Casimir inequalities for a spin-(1, ½, ½, ½) Heisenberg strip with four sites, one square and two pentagons per cell

Each cell n ∈ ℤ has spins aₙ, bₙ, cₙ and dₙ of lengths 1, ½, ½ and ½ (ħ = 1), and

H = Σₙ [aₙ·cₙ + aₙ·dₙ + aₙ·aₙ₊₁ + bₙ·aₙ₊₁ + cₙ·bₙ₊₁ + dₙ·bₙ₊₁].

Bound the ground-state energy per cell, e, in exact rationals by adding angular momenta.

Bounds and percentage ranges are rounded outwards (lower ends down, upper ends up), but a fraction's decimal after ≈ is rounded to the nearest. The gap and percentages come from the printed bounds.

Averaged over n, let x = ⟨aₙ·cₙ + aₙ·dₙ⟩/2, y = ⟨aₙ·aₙ₊₁⟩, z = ⟨bₙ·aₙ₊₁⟩ and u = ⟨cₙ·bₙ₊₁ + dₙ·bₙ₊₁⟩/2, so that e = 2x + y + z + 2u. A block here is two groups of spins, with one coupling inside each and one between them. The pairs in a group of total length A add up to [A(A + 1) − Σs(s + 1)]/2, and groups of lengths A ≥ B have a scalar product in [−B(A + 1), AB]. A block's lowest level, averaged over its images under the lattice's symmetries, is a linear inequality on the means, and a linear program combines these.

Single bonds give x ≥ −1, y ≥ −2, z ≥ −1 and u ≥ −3/4, so e ≥ −2 − 2 − 1 − 3/2 = −13/2 = −6.5.

Blocks of three spins:
- c₁·(a₁ + b₂) ≥ −½×(3/2 + 1), so x + u ≥ −5/4 (the last optimum had −7/4).
- a₂·(a₁ + a₃) ≥ −1×(2 + 1), so y ≥ −3/2 (was −2).
Then e = 2(x + u) + y + z ≥ −5/2 − 3/2 − 1 = −5. An optimal point is x = −1, y = −3/2, z = −1, u = −1/4.

Blocks of four spins:
- a₁·(c₁ + d₁ + a₂) ≥ −1×(2 + 1), so 2x + y ≥ −3 (was −7/2).
- b₂·(c₁ + d₁ + a₃) ≥ −½×(2 + 1), so z + 2u ≥ −3/2.
Then e = (2x + y) + (z + 2u) ≥ −3 − 3/2 = −9/2 = −4.5. An optimal point is x = −5/6, y = −4/3, z = −5/6, u = −1/3.

Blocks of five spins:
- a₂·(a₁ + c₂ + d₂ + a₃) ≥ −1×(3 + 1), so x + y ≥ −2 (was −13/6).
- a₂·(a₁ + b₁ + c₂ + d₂) ≥ −1×(5/2 + 1), so 2x + y + z ≥ −7/2 (was −23/6).
Then e = (2/3)(x + y) + (1/3)(2x + y + z) + (2/3)(x + u) + (2/3)(z + 2u) ≥ −4/3 − 7/6 − 5/6 − 1 = −13/3 ≈ −4.3333. An optimal point is x = −5/6, y = −7/6, z = −2/3, u = −5/12.

Blocks of six spins:
- a₂·(a₁ + b₁ + c₂ + d₂ + a₃) ≥ −1×(7/2 + 1), so 2x + 2y + z ≥ −9/2 (was −14/3).
Then e = (1/2)(2x + 2y + z) + (x + u) + (1/2)(z + 2u) ≥ −9/4 − 5/4 − 3/4 = −17/4 = −4.25. An optimal point is x = −3/4, y = −5/4, z = −1/2, u = −1/2.

Bring in the uncoupled p = ⟨cₙ·dₙ⟩, q = ⟨cₙ·aₙ₊₁ + dₙ·aₙ₊₁⟩/2 and r = ⟨cₙ·aₙ₊₂ + dₙ·aₙ₊₂⟩/2, which must cancel in the end:
- With c₁ + d₁ + a₂ of length 0, 1 or 2, 2 a₁·(c₁ + d₁ + a₂) + c₁·d₁ + c₁·a₂ + d₁·a₂ is at least 0 − 7/4 = −7/4, −4 − 3/4 = −19/4 or −6 + 5/4 = −19/4, so 4x + 2y + p + 2q ≥ −19/4.
- With a₂ + a₃ of length 0, 1 or 2, −2 d₁·(a₂ + a₃) + a₂·a₃ is at least 0 − 2 = −2, −1 − 1 = −2 or −2 + 1 = −1, so y − 2q − 2r ≥ −2.
- With c₁ + d₁ + a₃ of length 0, 1 or 2, 4 b₂·(c₁ + d₁ + a₃) + c₁·d₁ + c₁·a₃ + d₁·a₃ is at least 0 − 7/4 = −7/4, −4 − 3/4 = −19/4 or −6 + 5/4 = −19/4, so 4z + 8u + p + 2r ≥ −19/4.
- c₁·d₁ ≤ ½×½, so p ≤ 1/4.
Then e = (1/6)(2x + y + z) + (1/6)(2x + 2y + z) + (1/6)(4x + 2y + p + 2q) + (2/3)(x + u) + (1/6)(y − 2q − 2r) + (1/6)(4z + 8u + p + 2r) − (1/3)p ≥ −7/12 − 3/4 − 19/24 − 5/6 − 1/3 − 19/24 − 1/12 = −25/6 ≈ −4.1667. An optimal point is x = −11/12, y = −1, z = −2/3, u = −1/3, p = 1/4, q = 1/3, r = 1/6.

All two-group blocks of up to six among nine consecutive spins (ordered a₁, b₁, c₁, d₁, a₂, …), with 21 unknowns, give e ≥ −3.8220 from 21 inequalities, a separate certificate that is not printed. The uncoupled p, q and r were picked with hindsight, by trying subsets of the means in this program's certificate.

From above, take products of blocks in which two groups at full length are coupled to their least total spin. The projection theorem gives the moments, and a bond between blocks has their product. Periods of 1 and 2 cells were searched.
- Single spins, repeated every two cells: point a₁, b₁, b₂, c₂, d₂ up and c₁, d₁, a₂ down. Then x = −1/2, y = −1, z = (−1/2 + 1/2)/2 = 0 and u = (−2×1/4 + 2×1/4)/4 = 0, so e ≤ −2.
- Pairs, repeated every two cells: couple d₁ with b₂ to a singlet, so that ⟨d₁·b₂⟩ = −3/4; likewise d₂ with b₃; point a₁, c₂ up and c₁, a₂ down. Then x = (−2×1/2 + 2×0)/4 = −1/4, y = −1, z = 0 and u = (−2×3/4 + 2×0)/4 = −3/8, so e ≤ −9/4 = −2.25.
- Up to five spins, repeated every two cells: couple a₁ + b₂ (spin 3/2) with c₁ + d₁ (spin 1) to total spin ½, pointing up, so that, for example, ⟨a₁·c₁⟩ = −5/6, ⟨c₁·b₂⟩ = −5/12, ⟨aᶻ₁⟩ = 5/9, ⟨bᶻ₂⟩ = 5/18 and ⟨cᶻ₁⟩ = −1/6; likewise a₂ + b₃ with c₂ + d₂, pointing down. Then x = −5/6, y = −25/81, z = 25/162 and u = −5/12, so e ≤ −215/81 ≈ −2.6543.

Numerically, locally translation-invariant density matrices on 9 spins certify e ≥ −3.558 (0.6 s for the best cluster tried), and a matrix-product state of bond dimension 32 certifies e ≤ −3.382 (2 s). The gap between the rational bounds −3.8220 (from all two-group blocks) and −215/81 is 1.17, about 35% of |e| ≈ 3.382. By the numerical bounds, the rational lower bound's own error is 22 to 38% of that gap.

The matrix-product state has x = −0.676, y = −0.871, z = −0.338, u = −0.411, p = 0.250, q = 0.199 and r = 0.070 (uncertified). Its excess over −25/6 is the sum of each inequality's slack times its multiplier:

inequality | slack | multiplier | product
2x + y + z ≥ −7/2 | 0.939 | 1/6 | 0.157
2x + 2y + z ≥ −9/2 | 1.068 | 1/6 | 0.178
4x + 2y + p + 2q ≥ −19/4 | 0.952 | 1/6 | 0.159
x + u ≥ −5/4 | 0.163 | 2/3 | 0.109
y − 2q − 2r ≥ −2 | 0.591 | 1/6 | 0.099
4z + 8u + p + 2r ≥ −19/4 | 0.500 | 1/6 | 0.083
p ≤ 1/4 | 0.000 | 1/3 | 0.000

These products, from the rounded means, add up to 0.785.

With coupling J on the u bonds, e = 2x + y + z + 2Ju. Keep to coupled pairs. Other blocks then matter too:
- b₂·(c₁ + d₁) ≥ −½×(1 + 1), so u ≥ −1/2.

J | optimal x, y, z, u | e ≥
0 to 1 | −7/8, −1, −3/4, −3/8 | −7/2 − (3/4)J
1 to 4 | −3/4, −5/4, −1/2, −1/2 | −13/4 − J